Exactly solvable pieces for the mixed-spin (1/2, 5/2) Heisenberg model on a bond-depleted body-centred cubic lattice, J = (1, 1, 1, 1)

Spins 1/2 (A and B sites) and 5/2 (C sites) sit on an infinite body-centred cubic lattice with 7/20 of its bonds removed. Its 3D cell has five sites (A1, A2, B1, B2, C), and A2(0,0,1) is A2 shifted by (0,0,1) cells. Each cell's 13 bonds form four symmetry classes:
class 1, J₁ = 1: A1–A2(0,0,1), A1–A2(−1,0,1), A1–A2(0,1,1) (making sheets)
class 2, J₂ = 1: A1–B2, A1–B2(−1,0,0), A1–B2(−1,−1,0), A2–B1, A2–B1(1,0,0), A2–B1(1,1,0) (making sheets)
class 3, J₃ = 1: A1–C, A2–C(0,−1,−2) (making three-site paths)
class 4, J₄ = 1: A1–B1, A2–B2 (making dimers)
H = Σ J Sᵢ·Sⱼ counts each bond once, with ħ = 1. Bound the ground-state energy per site, e.

Decimal bounds are rounded outwards (lower ones down, upper ones up). Gaps and percentages come from the printed numbers.

Let cₖ be the mean of ⟨S·S⟩ over class k. The classes have 3/5, 6/5, 2/5 and 2/5 bonds per site, so e = (3/5)c₁ + (6/5)c₂ + (2/5)c₃ + (2/5)c₄. An operator inequality on a small piece, averaged over its symmetry copies, constrains c₁, c₂, c₃ and c₄ in any state. Minimizing e under such constraints gives a lower bound. A piece's sites are numbered as listed, and a sum of spins shares its letter with its quantum number.

Single bonds allow −3/4 ≤ c₁, c₂, c₄ ≤ 1/4 for spins 1/2 and 1/2 and −7/4 ≤ c₃ ≤ 5/4 for spins 1/2 and 5/2, so e ≥ −47/20, with the optimum c = (−3/4, −3/4, −7/4, −3/4).

Stars.
(a) On the five-arm star {A1, B1, B2, B2(−1,0,0), B2(−1,−1,0), C}, K = S₂+…+S₆ and T = S₁+K give S₁·K = (1/2)T(T+1) − (1/2)K(K+1) − 3/8, with minimum −11/4 at (K, T) = (9/2, 4) (next −9/4 at (7/2, 3), then −7/4 at (5/2, 2)). Its bonds 1–3, 1–4, 1–5 (class 2), 1–6 (class 3) and 1–2 (class 4) give 3c₂ + c₃ + c₄ ≥ −11/4, which the last optimum's −19/4 violates.
(b) On the eight-arm star {A1, B1, B2, A2(0,0,1), B2(−1,0,0), A2(−1,0,1), A2(0,1,1), B2(−1,−1,0), C}, K = S₂+…+S₉ and T = S₁+K give S₁·K = (1/2)T(T+1) − (1/2)K(K+1) − 3/8, with minimum −7/2 at (K, T) = (6, 11/2) (next −3 at (5, 9/2), then −5/2 at (4, 7/2)). Its bonds 1–4, 1–6, 1–7 (class 1), 1–3, 1–5, 1–8 (class 2), 1–9 (class 3) and 1–2 (class 4) give 3c₁ + 3c₂ + c₃ + c₄ ≥ −7/2, which the last optimum's −7 violates.
By (a) and (b), e = (1/5)(3c₂ + c₃ + c₄) + (1/5)(3c₁ + 3c₂ + c₃ + c₄) ≥ −11/20 − 7/10 = −5/4, now at c = (−1/4, −5/12, −5/4, −1/4).

Complete multipartite pieces.
(c) On the square {A1, A2, B1, B2} (opposite corners first), K = S₁+S₂, L = S₃+S₄ and T = K+L give K·L = (1/2)T(T+1) − (1/2)L(L+1) − (1/2)K(K+1), with minimum −2 at (K, L, T) = (1, 1, 0) (next −1 at (1, 1, 1)). Its bonds 1–4, 2–3 (class 2) and 1–3, 2–4 (class 4) give 2c₂ + 2c₄ ≥ −2, which the last optimum's −4/3 satisfies.
They gain nothing, as c = (−1/4, −5/12, −5/4, −1/4) still satisfies both inequalities kept for these pieces. The other is 2c₁ + 2c₂ ≥ −2, from equal weights on the square {A1, A1(1,0,0), B2, A2(0,0,1)} (opposite corners first).

Trial states give upper bounds.
Put B1, B2 and C down and A1 and A2 up, reversing with each step along the third axis. Then 3 of 3, 6 of 6, 2 of 2 and 2 of 2 bonds are antiparallel, so c = (−1/4, −1/4, −5/4, −1/4) and e ≤ −21/20 = −1.05.
On each antiparallel bond, with i up and j down, now apply exp(−2iθ SˣᵢSʸⱼ), and write s = sin θ, u = cos θ. These gates commute, and a partner of spin S shortens a site's mean spin by u^(2S). Summing 2S over a site's partners gives m = 12 (A1, A2), 4 (B1, B2) and 2 (C). With g = uᵐ⁻¹, a gated bond's ⟨S·S⟩ is multiplied by gᵢgⱼ + s(gᵢ + gⱼ):
  c₁ = −(1/4)u²² − (1/2)su¹¹
  c₂ = −(1/4)u¹⁴ − (1/4)su³ − (1/4)su¹¹
  c₃ = −(5/4)u¹² − (5/4)su − (5/4)su¹¹
  c₄ = −(1/4)u¹⁴ − (1/4)su³ − (1/4)su¹¹
At s = 0.13, c ≈ (−0.26644, −0.28315, −1.43757, −0.28315) and e ≤ −1.1879.

Each row keeps the pieces above it, except in the last column. Gaps run from the exact fractions above to the −1.1879 of the gated state, relative to its magnitude.
pieces added | inequalities kept for these pieces (the strongest for each left side) | e ≥ | gap | e ≥ from these and single bonds
single bonds | 8 | −2.3500 | 98% | −2.3500
stars | 37 | −1.2500 | 5.2% | −1.2500
complete multipartite pieces | 2 | −1.2500 | 5.2% | −1.8500
The last column also rests on:
  for complete multipartite pieces, e = (1/5)c₂ + (2/5)c₃ + (1/5)(2c₂ + 2c₄) + (3/10)(2c₁ + 2c₂) ≥ −3/20 − 7/10 − 2/5 − 3/5 = −37/20
Of the inequalities kept in all rows together, 35 aren't printed above, as no bound in the table needs them.

So −1.2500 ≤ e ≤ −1.1879. The gated state leaves slack 0.1798 in (a) and 0.1305 in (b). Multiplied by 1/5 and 1/5, that is 58% and 42% of the gap of 0.0621. With e ≤ −1.1879, single bonds and the lettered inequalities force −0.354 ≤ c₁ ≤ −0.146; c₂ ≤ 0.021; c₃ ≤ 0.061.

Varying J₄ alone also uses:
  3c₂ + c₃ ≥ −5/2, from equal weights on the four-arm star {A1, B2, B2(−1,0,0), B2(−1,−1,0), C}
  3c₁ + 3c₂ + c₃ ≥ −13/4, from equal weights on the seven-arm star {A1, B2, A2(0,0,1), B2(−1,0,0), A2(−1,0,1), A2(0,1,1), B2(−1,−1,0), C}
The bound is then a broken line:
J₄ | optimal c | e ≥
0 to 1 | (−1/4, −5/12, −5/4, −1/4) | −23/20 − (1/10)J₄
1 to 2 | (−1/4, −1/4, −5/4, −3/4) | −19/20 − (3/10)J₄